Lehmann's bounds on three ¹A₁ levels of CH₂⁶⁺ (isosceles triangle with apex angle 90°, R = 0.6 bohr)

Two electrons move in the continuum around fixed nuclei: H(1) and H(2) are each a distance R from C, at an angle of 90°, where R = 0.6. In atomic units Ĥ = h₁ + h₂ + 1/r₁₂, with h = −∇²/2 − 1/r_H(1) − 6/r_C − 1/r_H(2). Energies omit the nuclear repulsion, 2·6/0.6 + 1/0.8485 ≈ 21.179. The point group is C2v, with H(1) at (0, 0.42, −0.32), C at (0, 0, 0.11) and H(2) at (0, −0.42, −0.32). In the sector ¹A₁ (totally symmetric), the levels are E₀ ≤ E₁ ≤ …, with each multiplet counted once. Enclose the lowest few together.

Energy bounds are rounded outwards (lower ones and ρ down, upper ones up), and certified gaps are rounded up. Heights above E₀ and their percentages come from the printed bounds.

The states of h below −1.61 are counted by the eigenvalues above 1 of its Birman–Schwinger kernel. Expanding that in 1950 Sturmians, with a bound on the rest, shows that eigenvalue number 31 is at most 0.903, so there are only 30: 13×a₁ + 7×b₂ + 7×b₁ + 3×a₂. Gaussian orbitals |i⟩ approximate those, and 3×b₁ + 3×b₂ + 6×a₁ + a₂ more allow for correlation. Bounds on their residuals prove h ≥ Σ eᵢ|i⟩⟨i| − 1.61(1 − P), where P projects on all 43. These are the main ones used below, with their radius about the centre of charge, their mean inverse distance from each kind of centre (which shows where they sit) and their e:

orbital | √⟨r²⟩ | ⟨1/r_H(1)⟩ | ⟨1/r_C⟩ | e
1a₁ | 0.303 | 1.69 | 6.00 | −21.354
2a₁ | 0.745 | 1.85 | 1.84 | −7.893
3a₁ | 0.98 | 0.98 | 1.65 | −6.375
4a₁ | 1.5 | 0.94 | 0.88 | −3.626
5a₁ | 1.5 | 0.84 | 0.87 | −3.486
6a₁ | 1.6 | 0.80 | 0.84 | −3.461
7a₁ | 2.1 | 0.56 | 0.78 | −3.045

Without repulsion a configuration has its bare energy, the sum of its e. A state with an electron outside P is only known to lie above −21.354 − 1.61 = −22.964, a ceiling on every bound from these orbitals. Bazley's projection restores part of the repulsion: by Cauchy–Schwarz, 1/r₁₂ is at least the operator that is (Q r₁₂ Q)⁻¹ on a set Q of configurations and 0 elsewhere, so that replacement lowers every level.

Alone in Q, a configuration is lifted by 1/⟨r₁₂⟩, which is less than its true ⟨1/r₁₂⟩, while the others stay at their bare energies. The lowest few are:

sector | configuration | bare | ⟨r₁₂⟩ | bare + 1/⟨r₁₂⟩ | ⟨1/r₁₂⟩
¹A₁ | (1a₁)² | −21.354 − 21.354 = −42.708 | 0.3641 | −39.96 | 3.75
¹A₁ | 1a₁ 2a₁ | −21.354 − 7.893 = −29.247 | 0.7483 | −27.91 | 1.83
¹A₁ | 1a₁ 3a₁ | −21.354 − 6.375 = −27.729 | 0.8896 | −26.60 | 1.58
¹A₁ | 1a₁ 4a₁ | −21.354 − 3.626 = −24.980 | 1.435 | −24.28 | 0.884
¹A₁ | 1a₁ 5a₁ | −21.354 − 3.486 = −24.840 | 1.456 | −24.15 | 0.869
¹A₁ | 1a₁ 6a₁ | −21.354 − 3.461 = −24.815 | 1.518 | −24.16 | 0.830
¹A₁ | 1a₁ 7a₁ | −21.354 − 3.045 = −24.399 | 1.899 | −23.87 | 0.752

That projection supplies a ρ ≤ Eₙ. Take the lowest n Ritz functions ψ of K correlated Gaussians, with upper bounds λ and residuals r = (Ĥ − λ)ψ. If their matrix of (Ĥ − x)(Ĥ − ρ) has k negative eigenvalues, then at least k levels lie between x and ρ, so Eₙ₋ₖ > x. That is Lehmann's bound. Even with half its kinetic energy, h is certified to stay above −41. So with T the electrons' kinetic energy and any s > 0, Ĥ + c ≥ (T + s)/2 for c = 82 + s/2. Dividing the product by Ĥ + c gives a weighted bound, in which (ρ + c)μ takes the place of ‖r‖² when x is near λ, for a certified μ ≥ 2⟨r|(T + s)⁻¹|r⟩. For comparison, "one by one" estimates the gap from applying that to single functions from the top down, each taking as its ρ the better of the result for the level above and Bazley's bound on it.

¹A₁ has 19·20/2 (a₁⊗a₁) + 10·11/2 (b₂⊗b₂) + 10·11/2 (b₁⊗b₁) + 4·5/2 (a₂⊗a₂) = 310 configurations. With Q made from the lowest orbitals:

orbitals | size of Q | E₀ ≥ | E₁ ≥ | E₂ ≥ | E₃ ≥
1 | 1 | −39.962 | −29.247 | −27.729 | −24.980
2 | 3 | −39.908 | −27.876 | −27.729 | −24.980
3 | 4 | −39.903 | −27.871 | −27.729 | −24.980
4 | 5 | −39.898 | −27.868 | −27.729 | −24.980
6 | 10 | −39.842 | −27.864 | −26.549 | −24.980
9 | 20 | −39.834 | −27.825 | −26.548 | −24.815
13 | 34 | −39.824 | −27.806 | −26.545 | −24.399
30 | 153 | −39.797 | −27.787 | −26.480 | −24.248
36 | 223 | −39.699 | −27.705 | −26.404 | −24.199
43 | 310 | −39.352 | −27.590 | −26.307 | −24.173

Take n = 3, ρ = −24.173, s = 20 and c = 92. In brackets is each Ritz value's gap to its weighted lower bound, with both rounded outwards:

K | λ₀ | λ₁ | λ₂ | seconds
12 | −39.004 (1.190) | −27.269 (10.090) | −26.063 (9.128) | 0.7
24 | −39.086 (0.201) | −27.474 (1.730) | −26.224 (1.932) | 1.7
48 | −39.101 (0.035) | −27.510 (0.225) | −26.253 (0.288) | 3.9
96 | −39.1045 (0.0032) | −27.515 (0.027) | −26.257 (0.036) | 12
192 | −39.10475 (0.00037) | −27.5157 (0.0032) | −26.2578 (0.0042) | 43
384 | −39.104786 (0.000032) | −27.51578 (0.00052) | −26.25786 (0.00067) | 180

At K = 384, the certified gaps compare with the estimates from the matrix's diagonal alone:

level | ‖r‖²/(ρ − λ) | unweighted gap | μ(ρ + c)/(ρ − λ) | weighted gap | one by one
E₀ | 6.04/14.931786 ≈ 0.40 | 0.41 | 6.86×10⁻⁶·67.827/14.931786 ≈ 3.1×10⁻⁵ | 0.000032 | 3.8×10⁻⁵
E₁ | 6.28/3.34278 ≈ 1.9 | 1.9 | 2.55×10⁻⁵·67.827/3.34278 ≈ 0.00052 | 0.00052 | 0.0013
E₂ | 6.34/2.08486 ≈ 3.0 | 3.1 | 2.02×10⁻⁵·67.827/2.08486 ≈ 0.00066 | 0.00067 | 0.00066

level | leading configurations (uncertified) | best enclosure | height above E₀
E₀ | (1a₁)² 99% | [−39.104818, −39.104786] | —
E₁ | 1a₁ 2a₁ 97% | [−27.51630, −27.51578] | [11.588486, 11.589038] (±0.0024%)
E₂ | 1a₁ 3a₁ 96% | [−26.25853, −26.25786] | [12.846256, 12.846958] (±0.0027%)